Which excitation classes a density-matrix bound needs: chlorocyclobutadiene (C₄H₃Cl) with C4–Cl at 3.4 Å, (6e, 6o)

The model geometry is planar Cs, with these bond lengths in Å: C1–C2 1.33; C1–C4 1.56; C2–C3 1.55; C3–C4 1.33; C4–Cl 1.69; C1–H1 1.07; C2–H2 1.07; C3–H3 1.07. Angles: C4–C1–C2 89°, Cl–C4–C1 132°, H1–C1–C2 138°, H2–C2–C1 136°, H3–C3–C2 135°. From there C4–Cl is set to 3.4 Å, the pieces moving rigidly. H is the Coulomb Hamiltonian of 6 electrons in the 6 natural orbitals of a ¹A′ CASSCF/6-31G solution, with 19 inner orbitals (17 a′, 2 a″) kept full. This finite model is defined by its integrals in double precision, and its lower bounds say nothing about the continuum.

Orbitals (Cs labels; main atomic weights):
1 (a″): π(C–C); C2 2p 31%, C1 2p 30%, C3 2p 20%
2 (a″): mixed π; C3 2p 31%, C4 2p 30%, C1 2p 20%
3 (a′): σ(C4–Cl); Cl 3p 54%, C4 2p 32%
4 (a′): σ*(C4–Cl); Cl 3p 45%, C4 2p 36%
5 (a″): mixed π; C4 2p 31%, C3 2p 30%, C2 2p 20%
6 (a″): π*(C–C); C1/C2 2p 61%, C3 2p 20%

The determinant Φ with occupations |222000⟩ lies at −612.2227 hartree. E is H's lowest singlet eigenvalue, in millihartree (mEh) from there, and −E will be called the correlation energy. If operators are sorted by whether each index is filled or empty in Φ, which classes tighten the lower bound?

Energy bounds are rounded outwards (lower ones down, upper ones up). The gaps and percentages that follow come from the printed numbers.

⟨H⟩ is linear in the one- and two-electron density matrices (the moments), so its minimum under conditions that every state obeys is a lower bound, here certified in interval arithmetic. The minimizing moments are called the optimum. With annihilators a, occupations n = a†a and their total N, ⟨B†B⟩ ≥ 0 for any linear combination B of monomials aa (D), a†a† (Q) or a†a (G). For aaa (T1) or a†aa (T2), the three-electron terms cancel in ⟨B†B + BB†⟩ ≥ 0. The moments are spin-invariant, and obey the sum rules ⟨X(N − 6)⟩ = ⟨XS_z⟩ = 0 for X = 1 or a†a.

Full CI (95 ¹A′ functions) gives a state Ψ with the leading weights |222000⟩ 0.545, |220200⟩ 0.281, |202020⟩ 0.040, |112011⟩ 0.031, |211110⟩ 0.029, |200220⟩ 0.021 and occupations 1.908, 1.771, 1.307, 0.693, 0.228, 0.093. With such a weight, Φ may lie well above the Hartree–Fock determinant, which would make relative gaps look smaller. Ψ proves E ≤ −220.943 and is numerically exact, so a lower bound's gap to that is its own slack. DQG gives E ≥ −229.04 in 0.09 s, a gap of 8.097 mEh, or 3.7% of the correlation energy.

Write o for an annihilator on the filled orbitals 1, 2 and 3, and v for one on the empty 4, 5 and 6. The column Φ has ⟨B†B⟩, or ⟨B†B + BB†⟩, in Φ for a monomial B on distinct spin orbitals. Moments are uncertified. Barring one class of monomials from the B of DQG gives:
class | monomials | Φ | E ≥ without it | factor on the gap
oo (D) | C(6,2) = 15 | 1 | −230.73 | ×1.21
ov (D) | 6×6 = 36 | 0 | −230.39 | ×1.17
vv (D) | C(6,2) = 15 | 0 | −230.85 | ×1.22
o†o† (Q) | C(6,2) = 15 | 0 | −248.5 | ×3.40
o†v† (Q) | 6×6 = 36 | 0 | −242.8 | ×2.70
v†v† (Q) | C(6,2) = 15 | 1 | −247.4 | ×3.27
o†o (G) | 6×6 = 36 | 0 | −382.8 | ×20.0
o†v (G) | 6×6 = 36 | 0 | −398.6 | ×21.9
v†o (G) | 6×6 = 36 | 1 | −397.9 | ×21.9
v†v (G) | 6×6 = 36 | 0 | −388.0 | ×20.6

Without vv, the optimum violates D, for example on orbitals 3 [σ(C4–Cl)], 4 [σ*(C4–Cl)] and 6 [π*(C–C)]. Take B₁ = a₃↓a₃↑, B₂ = a₄↓a₄↑ and B₃ = a₆↓a₆↑.
rounded mean of | Ψ | optimum
B₁†B₁ = n₃↑n₃↓ | 0.635 | 0.670
B₂†B₂ = n₄↑n₄↓ | 0.328 | 0.294
B₃†B₃ = n₆↑n₆↓ | 0.019 | 0.027
B₁†B₂ = a†₃↑a†₃↓a₄↓a₄↑ | −0.456 | −0.444
B₁†B₃ = a†₃↑a†₃↓a₆↓a₆↑ | −0.001 | −0.014
B₂†B₃ = a†₄↑a†₄↓a₆↓a₆↑ | 0.001 | −0.027
For B = 2B₁ + 3B₂ + 2B₃, the last column gives ⟨B†B⟩ = 4×0.670 + 9×0.294 + 4×0.027 − 12×0.444 − 8×0.014 − 12×0.027 = −0.330, against 0.100 in Ψ.

Without o†o†, the optimum violates Q, for example on orbitals 3 [σ(C4–Cl)] and 4 [σ*(C4–Cl)]. Take B₁ = a†₄↑a†₄↓ and B₂ = a†₃↑a†₃↓.
rounded mean of | Ψ | optimum
B₁†B₁ = (1−n₄↑)(1−n₄↓) = 1 − n₄↑ − n₄↓ + n₄↑n₄↓ | 0.635 | 0.416
B₂†B₂ = (1−n₃↑)(1−n₃↓) = 1 − n₃↑ − n₃↓ + n₃↑n₃↓ | 0.328 | 0.194
B₁†B₂ = a₄↓a₄↑a†₃↑a†₃↓ = a†₃↑a†₃↓a₄↓a₄↑ | −0.456 | −0.399
In the last column the cross term's size exceeds the Cauchy–Schwarz limit √(0.416×0.194) = 0.284. For B = B₁ + B₂, ⟨B†B⟩ = 0.416 + 0.194 − 2×0.399 = −0.188, against 0.051 in Ψ.

Without o†v, the optimum violates G, for example on orbitals 1 [π(C–C)], 3 [σ(C4–Cl)], 4 [σ*(C4–Cl)] and 5 [mixed π]. Take B₁ = a†₄↓a₃↓, B₂ = a†₃↑a₄↑ and B₃ = a†₁↑a₅↑.
rounded mean of | Ψ | optimum
B₁†B₁ = n₃↓(1−n₄↓) = n₃↓ − n₃↓n₄↓ | 0.641 | 0.652
B₂†B₂ = (1−n₃↑)n₄↑ = n₄↑ − n₃↑n₄↑ | 0.334 | 0.343
B₃†B₃ = (1−n₁↑)n₅↑ = n₅↑ − n₁↑n₅↑ | 0.029 | 0.136
B₁†B₂ = a†₃↓a₄↓a†₃↑a₄↑ = a†₃↑a†₃↓a₄↓a₄↑ | −0.456 | −0.472
B₁†B₃ = a†₃↓a₄↓a†₁↑a₅↑ = −a†₁↑a†₃↓a₅↑a₄↓ | 0.016 | 0.244
B₂†B₃ = a†₄↑a₃↑a†₁↑a₅↑ = −a†₁↑a†₄↑a₅↑a₃↑ | −0.013 | 0.097
For B = B₁ + B₂ − B₃, the last column gives ⟨B†B⟩ = 0.652 + 0.343 + 0.136 − 2×0.472 − 2×0.244 − 2×0.097 = −0.495, against 0.086 in Ψ.

Now add one three-index class to DQG. An eigenvalue is the least value of a condition's mean square over B with coefficients of norm 1, here at the DQG optimum (– if above −10⁻⁵).
class | monomials | Φ | eigenvalue | E ≥ | gap closed
ooo (T1) | C(6,3) = 20 | 1 | – | −229.04 | 0%
oov (T1) | C(6,2)×6 = 90 | 0 | −0.019 | −226.26 | 34%
ovv (T1) | 6×C(6,2) = 90 | 0 | −0.025 | −226.12 | 36%
vvv (T1) | C(6,3) = 20 | 1 | – | −229.04 | 0%
o†oo (T2) | 6×C(6,2) = 90 | 0 | −0.015 | −228.17 | 11%
o†ov (T2) | 6×6×6 = 216 | 0 | −0.031 | −226.31 | 34%
o†vv (T2) | 6×C(6,2) = 90 | 1 | – | −229.04 | 0%
v†oo (T2) | 6×C(6,2) = 90 | 1 | – | −229.04 | 0%
v†ov (T2) | 6×6×6 = 216 | 0 | −0.027 | −226.76 | 28%
v†vv (T2) | 6×C(6,2) = 90 | 0 | −0.0098 | −228.77 | 3.3%

Within ovv, the DQG optimum violates T1, for example on orbitals 3 [σ(C4–Cl)], 4 [σ*(C4–Cl)] and 5 [mixed π]. For B = a₅↑a₄↑a₃↑ (braces are anticommutators), {B†, B} = n₃↑n₄↑n₅↑ + (1−n₃↑)(1−n₄↑)(1−n₅↑) = 1 − n₃↑ − n₄↑ − n₅↑ + n₃↑n₄↑ + n₃↑n₅↑ + n₄↑n₅↑ has the mean 0.002 in Ψ, but −0.011 in that optimum. Alone, this inequality gives E ≥ −228.20, closing 10% of the gap.

Two classes in the same B also bring their cross terms. The best six of the 21 pairs within T1 or T2:
pair | their separate shares | E ≥ | gap closed
oov with ovv | 34% and 36% | −224.93 | 51%
o†ov with v†ov | 34% and 28% | −225.13 | 48%
ooo with ovv | 0% and 36% | −225.40 | 45%
o†ov with v†vv | 34% and 3.3% | −225.54 | 43%
o†oo with v†ov | 11% and 28% | −225.63 | 42%
o†ov with v†oo | 34% and 0% | −225.71 | 41%

Across oov and ovv, the DQG optimum violates T1, for example on orbitals 2 [mixed π], 3 [σ(C4–Cl)], 4 [σ*(C4–Cl)] and 6 [π*(C–C)]. Take B₁ = a₄↑a₃↓a₂↑ and B₂ = a₆↓a₄↑a₃↑.
rounded mean of | Ψ | DQG
{B₁†, B₁} = n₂↑n₃↓n₄↑ + (1−n₂↑)(1−n₃↓)(1−n₄↑) = 1 − n₂↑ − n₃↓ − n₄↑ + n₂↑n₃↓ + n₂↑n₄↑ + n₃↓n₄↑ | 0.0076 | 0.0018
{B₂†, B₂} = n₃↑n₄↑n₆↓ + (1−n₃↑)(1−n₄↑)(1−n₆↓) | 0.0140 | 0.0008
{B₁†, B₂} = −[n₄↑ + (1−n₄↑)]a†₂↑a†₃↓a₆↓a₃↑ = −a†₂↑a†₃↓a₆↓a₃↑ | −0.0001 | 0.0027
In the last column the cross term's size exceeds the Cauchy–Schwarz limit √(0.0018×0.0008) = 0.0012. For B = B₁ − B₂, ⟨B†B + BB†⟩ = 0.0018 + 0.0008 − 2×0.0027 = −0.0028, against 0.0218 in Ψ. Alone, this 2×2 block gains next to nothing.

Across o†ov and v†ov, the DQG optimum violates T2, for example on orbitals 1 [π(C–C)], 3 [σ(C4–Cl)], 4 [σ*(C4–Cl)] and 6 [π*(C–C)]. Take B₁ = a†₄↓a₆↓a₁↑, B₂ = a†₃↑a₆↑a₁↑ and B₃ = a†₃↓a₆↓a₁↑.
rounded mean of | Ψ | DQG
{B₁†, B₁} = n₁↑(1−n₄↓)n₆↓ + (1−n₁↑)n₄↓(1−n₆↓) = n₄↓ − n₁↑n₄↓ + n₁↑n₆↓ − n₄↓n₆↓ | 0.0206 | 0.0160
{B₂†, B₂} = n₁↑(1−n₃↑)n₆↑ + (1−n₁↑)n₃↑(1−n₆↑) | 0.0277 | 0.0083
{B₃†, B₃} = n₁↑(1−n₃↓)n₆↓ + (1−n₁↑)n₃↓(1−n₆↓) | 0.0198 | 0.0045
{B₁†, B₂} = −[n₁↑ + (1−n₁↑)]a†₃↑a†₆↓a₆↑a₄↓ = −a†₃↑a†₆↓a₆↑a₄↓ | 0.0002 | −0.0031
{B₁†, B₃} = −[n₁↑n₆↓ − (1−n₁↑)(1−n₆↓)]a†₃↓a₄↓ = (1 − n₁↑ − n₆↓)a†₃↓a₄↓ | 0.0000 | −0.0067
{B₂†, B₃} = −[n₁↑ + (1−n₁↑)]a†₃↓a†₆↑a₆↓a₃↑ = −a†₃↓a†₆↑a₆↓a₃↑ | 0.0014 | −0.0064
For B = B₁ + B₂ + 2B₃, the last column gives ⟨B†B + BB†⟩ = 0.0160 + 0.0083 + 4×0.0045 − 2×0.0031 − 4×0.0067 − 4×0.0064 = −0.0163, against 0.1335 in Ψ. Alone, this 3×3 block gains next to nothing.

From the best pair, classes are added according to the eigenvalue that they expose at the last optimum.
added | eigenvalue | spin-adapted operators | E ≥ | gap over −E | DQG gap closed | seconds
oov, ovv | −0.026 | 72 | −224.93 | 1.8% | 51% | 0.1
ooo | −0.013 | 81 | −223.41 | 1.1% | 70% | 0.2
vvv | −0.0071 | 90 | −222.99 | 0.93% | 75% | 0.2
o†ov | −0.00046 | 171 | −222.97 | 0.92% | 75% | 0.2
v†oo | −0.0010 | 207 | −222.883 | 0.88% | 76% | 0.2
v†vv | −0.0034 | 243 | −221.694 | 0.34% | 91% | 0.3
v†ov | −0.0012 | 324 | −221.555 | 0.28% | 92% | 0.6
o†oo | −0.00057 | 360 | −221.439 | 0.22% | 94% | 0.7
o†vv | −0.00051 | 396 | −221.191 | 0.11% | 97% | 0.6

With 18% of the operators, oov and ovv bring 52% of what all of T1 and T2 bring.